A Coulomb centre in an anisotropic trap

(a) A particle in three dimensions has H = p₁² + p₂² + p₃² − 4/r + 4x² + y²/16 + z²/4, with ħ = 1 and momenta p₁, p₂, p₃ along x, y, z. Enclose its lowest energy E₀.
(b) As in (a), with H = p₁² + p₂² + p₃² − 4/r + 4x² + 4y² + z²/4.

Bounds are rounded outwards (lower ones down, upper ones up). Gaps and percentages come from the rounded numbers as printed.

(a) Split the coefficient of pᵢ² as sᵢ² + tᵢ². Expanding Σ‖(sᵢ∂ᵢ + κxᵢ/r)ψ‖² ≥ 0 gives Σsᵢ²pᵢ² ≥ (κ/r)Σsᵢ(1 − xᵢ²/r²) − κ², and the last sum is at least that of the two smallest sᵢ, so κ can be set to cancel the Coulomb term. The rest of each kinetic term goes to the trap, as t²p² + w²x² ≥ tw.

All of the kinetic energy: s = (1, 1, 1) needs κ = 4/(1 + 1) = 2, so E₀ ≥ −4.

One share for all axes: s = (24/25, 24/25, 24/25) leaves t = (7/25, 7/25, 7/25), and needs κ = 4/(24/25 + 24/25) = 25/12, so E₀ ≥ −625/144 + 14/25 + 7/100 + 7/50 = −12853/3600 > −3.58.

A share for each axis: s = (12/13, 24/25, 24/25) leaves t = (5/13, 7/25, 7/25), and needs κ = 4/(12/13 + 24/25) = 325/153, so E₀ ≥ −105625/23409 + 10/13 + 7/100 + 7/50 > −3.54.

A radial state sees the averages over the axes, (−∇² + V) with V = 23r²/16 − 4/r; call the bracket's lowest level ε. The state ψ = e^(−ar) has ⟨rⁿ⁺¹⟩/⟨rⁿ⟩ = (n + 3)/(2a), and kinetic energy a². So ⟨−∇² + V⟩ = a² + 69/(16a²) − 4a, which has a minimum near a = 2.34, and a = 7/3 gives ε ≤ 49/9 + 621/784 − 28/3 = −21851/7056 < −3.09. Hence E₀ ≤ ε ≤ −21851/7056 < −3.09.

So −3.54 ≤ E₀ ≤ −3.09, a gap of 8.8% of the kinetic energy (5.11). Numerically (uncertified) E₀ ≈ −3.228. On the same scale the lower bounds −4.00, −3.58 and −3.54 miss it by 15%, 6.9% and 6.1%, and the upper by 2.7%.

(b) All of the kinetic energy: s = (1, 1, 1) needs κ = 4/(1 + 1) = 2, so E₀ ≥ −4.

One share for all axes: s = (12/13, 12/13, 12/13) leaves t = (5/13, 5/13, 5/13), and needs κ = 4/(12/13 + 12/13) = 13/6, so E₀ ≥ −169/36 + 10/13 + 10/13 + 5/26 = −1387/468 > −2.97.

A radial state sees the averages over the axes, (−∇² + V) with V = 11r²/4 − 4/r; call the bracket's lowest level ε. Take ψ = (1 + 2r)φ with φ = e^(−7r/2), so that ψ′/φ = −7r − 3/2. Averaging over the normalized φ², ⟨rⁿ⁺¹⟩/⟨rⁿ⟩ = (n + 3)/7, so ⟨1/r⟩ = 7/2, ⟨r⟩ = 3/7, ⟨r²⟩ = 12/49, ⟨r³⟩ = 60/343 and ⟨r⁴⟩ = 360/2401. Then
  norm = ⟨4r² + 4r + 1⟩ = 48/49 + 12/7 + 1 = 181/49
  kinetic = ⟨49r² + 21r + 9/4⟩ = 12 + 9 + 9/4 = 93/4
  potential = ⟨11r⁴ + 11r³ + 11r²/4 − 16r − 16 − 4/r⟩ = 3960/2401 + 660/343 + 33/49 − 48/7 − 16 − 14 = −78297/2401
and ε ≤ (93/4 − 78297/2401)/(181/49) < −2.53. Hence E₀ ≤ ε ≤ −89895/35476 < −2.53.

So −2.97 ≤ E₀ ≤ −2.53, a gap of 7.4% of the kinetic energy (5.93). Numerically (uncertified) E₀ ≈ −2.604. On the same scale the lower bounds −4.00 and −2.97 miss it by 24% and 6.2%, and the upper by 1.2%.